A one-dimensional atom A₃BC with contact forces

The real line holds three bosons A of mass 4 and charge −1, one particle B of mass 1 and charge 1 and a fixed centre C of charge 1. H = Σpᵢ²/2mᵢ + Σgᵢⱼδ(xᵢ − xⱼ) over ten pairs (ħ = 1), with the charges' products g(AA) = 1, g(AB) = −1, g(AC) = −1 and g(BC) = 1. Is A₃BC stable, and where is the bottom E of its spectrum?

Decimal bounds, including those on the margin of stability, are rounded outwards (lower ones down, upper ones up). Percentages come from the printed bounds.

A pair of reduced mass μ has the cusp exp(−κ|x|), with κ = −μg: κ(AA) = −1 × 2 = −2, κ(AB) = 1 × 4/5 = 4/5, κ(AC) = 1 × 4 = 4 and κ(BC) = −1 × 1 = −1. So AB is bound at −½ × 4/5 × 1 = −2/5 and AC is bound at −½ × 4 × 1 = −2.

Share each particle's kinetic energy equally among its attractive pairs (two for A, three for B), which then have reduced masses μ(AB) = 24/11 and μ(AC) = 8. Dropping the AA and BC repulsion leaves E ≥ −Σμg²/2 = −168/11 ≥ −15.2728.

Barta: E is at least the least Hψ/ψ of any positive ψ. The product ψ of the ten cusps cancels every δ, and decays in each gap at the rate a = Σκ of the pairs spanning it. With vᵢ = −∂ᵢ ln ψ/mᵢ, the ten orderings up to reflection have
ordering | a | v | Hψ/ψ = −Σ½mv² | probability
AAABC | 4/5, 28/5, 72/5, 11 | −1/5, −6/5, −11/5, 17/5, 0 | −921/50 | 0.0007
AAACB | 4/5, 28/5, 72/5, 7/5 | −1/5, −6/5, −11/5, 0, 7/5 | −681/50 | 0.0056
AABAC | 4/5, 28/5, 19/5, 11 | −1/5, −6/5, 9/5, −9/5, 0 | −553/50 | 0.0027
AABCA | 4/5, 28/5, 19/5, 4/5 | −1/5, −6/5, 9/5, 0, 1/5 | −233/50 | 0.0371
AACAB | 4/5, 28/5, 3/5, 7/5 | −1/5, −6/5, 0, −1/5, 7/5 | −201/50 | 0.1344
AACBA | 4/5, 28/5, 3/5, 4/5 | −1/5, −6/5, 0, −1/5, 1/5 | −153/50 | 0.2352
ABAAC | 4/5, 3/5, 19/5, 11 | −1/5, 1/5, −4/5, −9/5, 0 | −393/50 | 0.0252
ABACA | 4/5, 3/5, 19/5, 4/5 | −1/5, 1/5, −4/5, 0, 1/5 | −73/50 | 0.3466
ACAAB | 4/5, 19/5, 3/5, 7/5 | −1/5, 0, 4/5, −1/5, 7/5 | −121/50 | 0.1981
BAAAC | 7/5, 3/5, 19/5, 11 | −7/5, 1/5, −4/5, −9/5, 0 | −441/50 | 0.0144
The least value, in AAABC, proves E ≥ −921/50 = −18.4200. The probabilities go as 1/Πa, and averaging with their unrounded values gives E ≤ −2.8627.

The v need not be a gradient. Squaring ∂ᵢ + mᵢvᵢ proves E ≥ −max Σ½mv² whenever the separation speeds of two neighbours, before and after their exchange, add up to at least −2g: −2 for AA, 2 for AB, 2 for AC and −2 for BC. The centre C keeps v = 0. The optimum rounds to this, with v reversed and negated in mirror images.
ordering | v | Σ½mv²
AAABC | 0, 0, −0.79, 2.45, 0 | 4.24945
AAACB | 0, −0.39, −1.39, 0, 0.45 | 4.26965
AABAC | −0.01, −1.01, 0.2, −1.04, 0 | 4.2236
AABCA | 0, −0.83, 1.43, 0, 0.96 | 4.24345
AACAB | −0.11, −1.11, 0, 0.61, 1.42 | 4.2408
AACBA | −0.26, −1.26, 0, −0.57, 0.62 | 4.24165
ABAAC | −0.96, −0.82, −0.03, −1.03, 0 | 4.303
ABACA | −0.76, −0.48, −0.74, 0, 0.97 | 4.2474
ACAAB | −0.82, 0, 0.89, −0.11, 1.61 | 4.24925
BAAAC | −1.49, 0.37, −0.18, −1.18, 0 | 4.23345
In ACAAB, for instance, AC has 0.82 + 1.18 = 2 with CAAAB, CA has 0.89 + 1.11 = 2 with AACAB, AA has 2 × (−1) = −2 and AB has 1.72 + 0.28 = 2 with ACABA. Hence E ≥ −4.303.

For an upper bound, let the rate in a gap depend freely on the two groups that it separates: a = 1.9 for A–A₂BC, 1.4 for B–A₃C, 9.8 for C–A₃B, 6.2 for A₂–ABC, 1.9 for AB–A₂C, 4.9 for AC–A₂B and 12.3 for BC–A₃.
ordering | probability, rounded to sum to 1 | v | Σ½mv² | contacts Σga
AAABC | 0.0045 | −0.475, −1.075, −1.525, 2.5, 0 | 10.54 | 1.9 + 6.2 − 12.3 + 9.8 = 5.6
AAACB | 0.0317 | −0.475, −1.075, −1.525, 0, 1.4 | 8.394 | 1.9 + 6.2 − 12.3 + 1.4 = −2.8
AABAC | 0.0114 | −0.475, −1.075, 1.3, −1.225, 0 | 6.609 | 1.9 − 6.2 − 4.9 − 9.8 = −19
AABCA | 0.0586 | −0.475, −1.075, 1.3, 0, 0.475 | 4.059 | 1.9 − 6.2 + 4.9 − 1.9 = −1.3
AACAB | 0.2050 | −0.475, −1.075, 0, 0.125, 1.4 | 3.774 | 1.9 − 6.2 − 1.9 − 1.4 = −7.6
AACBA | 0.1510 | −0.475, −1.075, 0, 0, 0.475 | 3.214 | 1.9 − 6.2 + 1.9 − 1.9 = −4.3
ABAAC | 0.0370 | −0.475, 0, −0.75, −1.225, 0 | 4.578 | −1.9 − 1.9 + 4.9 − 9.8 = −8.7
ABACA | 0.1911 | −0.475, 0, −0.75, 0, 0.475 | 2.028 | −1.9 − 1.9 − 4.9 − 1.9 = −10.6
ACAAB | 0.2594 | −0.475, 0, 0.75, 0.125, 1.4 | 2.588 | −1.9 − 4.9 + 1.9 − 1.4 = −6.3
BAAAC | 0.0503 | −1.4, −0.125, −0.75, −1.225, 0 | 5.138 | −1.4 + 1.9 + 4.9 − 9.8 = −4.4
The unrounded entries give E ≤ −3.3944, and sums of 3, 8 and 24 such functions, with identical particles told apart and then symmetrized, give −3.4896, −3.5373 and −3.5749 (3.2 s).

Against E ≤ −3.5749, relative gaps are 327% for shared kinetic energy, 415% for Barta and 19% for the unrounded v, whose bound is −4.2476 (20 ms). Dropping the AA repulsion lowers that to −7.514. Dropping the BC repulsion lowers that to −5.121. Uncertified, the optimum's multipliers (and the trial state) give probability 0.179 (0.225) to ACAAB, 0.174 (0.211) to AACAB and 0.095 (0.177) to ABACA, the trial state's three likeliest orderings, while ⟨δ⟩ is 0.27 (0.63) for AA, 0.94 (0.82) for AB, 2.32 (2.41) for AC and 0.47 (0.64) for BC.

The same bound on the fragments gives thresholds of at least −3.3447 for A + A₂BC, at least −3.1778 for AB + A₂C, at least −3.1672 for B + A₃C, at least −2.9236 for AC + A₂B, at least −2.1147 for A₂ + ABC, at least −1.3830 for C + A₃B and 0 for BC + A₃. So A₃BC is stable, by at least 0.2302, or about 6.4% of |E|.